Proving the ground-state spin of a seven-site cluster with 10 bonds as a site energy varies

The seven sites have one orbital each, and the 10 bonds are 1–2–3–4–5–6, 1–6, 2–6, 3–5, 3–7 and 5–7. The Hamiltonian is H = −t Σ hᵢⱼ + U Σ nᵢ↑nᵢ↓, where hᵢⱼ = Σσ (c†ᵢσ cⱼσ + h.c.) hops along a bond. Here t = 1 and U = 4, so energies are in units of t.

Let H(λ) be this Hamiltonian with the energy of sites 3 and 5 lowered by λ. E(S) is the finite model's lowest energy with four electrons and total spin S. Which spin is lowest at each point of 2 ≤ λ ≤ 5?

Lower bounds are rounded down, intervals where the spin is proved are rounded inwards, and those that contain a crossing outwards. Percentages come from the printed intervals.

Values on a grid prove nothing in between, but each E is a minimum of functions linear in λ, and so is concave. It therefore lies above the chord through any two lower bounds, between their points, and below the straight line ⟨H(λ)⟩ of any one trial state, whose slope is that state's occupation of the shifted sites, with a minus sign. The lower bounds below come from verified Cholesky factorizations (the numbers of multiplets are 196 for S = 0 and 210 for S = 1; 0.2 s in all), and the lines from the lowest state at each point, rounded upwards.

λ | E(0) ≥ | line above E(0) | E(1) ≥ | line above E(1) | other spins ≥
2 | −10.4485 | −7.4765 − 1.4859λ | −9.8282 | −5.8966 − 1.9657λ | −7.5122
3.165 | −12.2732 | −7.0755 − 1.6421λ | −12.2711 | −5.2508 − 2.218λ | −9.5061
3.2 | −12.3307 | −7.0614 − 1.6466λ | −12.3488 | −5.2294 − 2.2247λ | −9.5681
4 | −14.0053 | −4.3247 − 2.4201λ | −14.1866 | −4.7228 − 2.3659λ | −11.0096
5 | −16.4918 | −3.7488 − 2.5485λ | −16.6281 | −4.0704 − 2.5115λ | −12.8605

The lines above E(0) from λ = 2 and 3.165 meet at λ ≈ 2.5672, at a height of −11.2911. The nearest rival chord, under E(1), is at −11.0176 there and clears both ends too, so S = 0 on that whole interval. Between λ = 3.2 and 3.165, the chord under E(0) minus the line −5.2294 − 2.2247λ above E(1) goes from 0.01774 to −0.0026245, which gives S = 1 from 3.2 down to 3.170. The points were chosen one at a time, each near the middle of a long stretch that was still open. Using every interval's chords and the lines from its two ends, they decide this much:

point added | proved | share of the range left open
2 and 5 | S = 0 on (2, 2.79); S = 1 on (4.73, 5) | 65%
4 | S = 0 on (2, 2.89); S = 1 on (3.7, 5) | 27%
3.2 | S = 0 on (2, 3.159); S = 1 on (3.173, 5) | 0.47%
3.165 | S = 0 on (2, 3.1681); S = 1 on (3.1693, 5) | 0.040%

The singlet and the triplet cross somewhere in 3.1681 ≤ λ ≤ 3.1693. At λ = 3.165 their lines' slopes are −1.6421 and −2.218, so raising λ favours the triplet.